The transverse-field Ising model on an 11-site fragment of the triangular lattice, at Γ = 2

With Pauli matrices on 11 sites, H = C − Γ Σ Xᵢ and C = Σ J ZᵢZⱼ over 15 bonds:
J = 1 on 1–2, 1–3, 2–3, 3–5, 3–6, 4–5, 4–8, 5–6, 5–8, 6–7, 6–9, 7–9, 8–10, 9–11, 10–11
Bound the lowest energy E₀.

Bounds are rounded outwards (lower ones down, upper ones up), and the values g(b) are rounded down before they are summed. Errors come from the printed bounds.

C is least, −7, in 84 configurations, such as {3,4,9,10} down, which frustrates 1–2, 5–6, 5–8, 6–7. So −7 − 11×2 = −29 ≤ E₀ ≤ −22, the energy with every X = 1. Give each site half of its bonds' energy, of size at most ½Σ|J|. Xᵢ anticommutes with that, so E₀ ≥ −6×√(2² + 1²) − 2×√(2² + 1.5²) − 3×√(2² + 2²) ≥ −26.902. That ignores frustration. Sharing out only 0.75C, and bounding the rest by C's minimum, E₀ ≥ −0.25×7 − 6×√(2² + 0.75²) − 2×√(2² + 1.125²) − 3×√(2² + 1.5²) ≥ −26.656.

No off-diagonal element is positive, so E₀ ≥ min Hψ/ψ over configurations, for any ψ > 0 (Barta). Take ψ = r^(C/2) with r = 0.812. If flipping site i raises C by 2bᵢ, then Hψ/ψ = Σ g(bᵢ) with g(b) = −b/2 − 2×0.812ᵇ, which is at least −2.87 at b = 4, −2.571 at 3, −2.319 at 2, −2.124 at 1, −2 at 0, −1.964 at −1, −2.034 at −2, −2.236 at −3, −2.601 at −4. The worst configuration at each value of C:
C | configurations | down spins of the worst | Hψ/ψ
−7 | 84 | {3,4,9,10} | g(4) + g(3) + 3g(2) + g(1) + 5g(0) ≥ −24.522
−5 | 234 | {1,2,4,5,6,10} | g(4) + g(3) + 2g(2) + 6g(0) + g(−1) ≥ −24.043
−3 | 352 | {5,9,10} | g(4) + g(3) + 2g(2) + g(1) + 3g(0) + 3g(−2) ≥ −24.305
−1 | 426 | {3,4,10} | g(4) + 2g(2) + g(1) + 4g(0) + 2g(−2) + g(−3) ≥ −23.936
1 | 360 | {4,9,10} | g(3) + 3g(2) + g(1) + g(0) + 4g(−2) + g(−4) ≥ −24.389
3 | 260 | {1,4,10} | 3g(2) + g(1) + 2g(0) + 3g(−2) + g(−3) + g(−4) ≥ −24.02
5 | 192 | {9,10} | g(3) + 2g(2) + g(0) + g(−1) + 4g(−2) + 2g(−4) ≥ −24.511
7 | 84 | {4,10} | 2g(2) + g(1) + g(0) + 4g(−2) + g(−3) + 2g(−4) ≥ −24.336
9 | 36 | {8} | g(3) + 2g(0) + 5g(−2) + g(−3) + 2g(−4) ≥ −24.179
11 | 18 | {10} | g(2) + g(0) + g(−1) + 4g(−2) + g(−3) + 3g(−4) ≥ −24.458
15 | 2 | {} | 6g(−2) + 2g(−3) + 3g(−4) ≥ −24.479
So Barta's bound is E₀ ≥ −24.522.

The eigenvector certifies −23.56952 ≤ E₀ ≤ −23.56951. It has mean X ≈ 0.94, and weight ≈ 0.17 on the 84 minima of C. Optimized Barta and Rayleigh bounds, with sizes counted after symmetry, and errors from that upper end relative to the 1.56951 that it gains below −22:
  log ψ ∝ C (1 parameter): −24.517 (60%) and −23.548 (1.4%)
  a weight per bond (9 parameters): −24.256 (44%) and −23.553 (1.1%)
  + ZᵢZⱼ at distance 2 (17 parameters, 0.1 s): −23.731 (10%) and −23.56860 (0.058%)
  + all ZᵢZⱼ (26 parameters, 0.1 s): −23.660 (5.8%) and −23.56928 (0.015%)
  + any function of each bᵢ (31 parameters, 0.1 s): −23.601 (2.0%) and −23.56947 (<0.01%)
Minimizing ⟨H⟩ subject only to ⟨O†O⟩ ≥ 0 needs no enumeration. It gives −23.641 (4.6%; 84 moments) with O spanned by 1 and single Paulis, −23.641 (4.6%; 181 moments) with bond ZZ too and −23.57042 (0.058%; 1089 moments, 0.6 s) with all bond strings.

The two simple lower bounds at other fields, each retuned, with wC shared out among the sites and the rest bounded by C's minimum:
Γ | w | anticommutation ≥ | r | Barta ≥ | E₀ ≤
0.25 | 0.1 | −9.46 | 0.5 | −8.61 | −8.22
1 | 0.35 | −16.83 | 0.707 | −14.81 | −13.72
3 | 1 | −36.50 | 0.8623 | −34.87 | −34.10
10 | 1 | −111.12 | 0.9527 | −110.66 | −110.36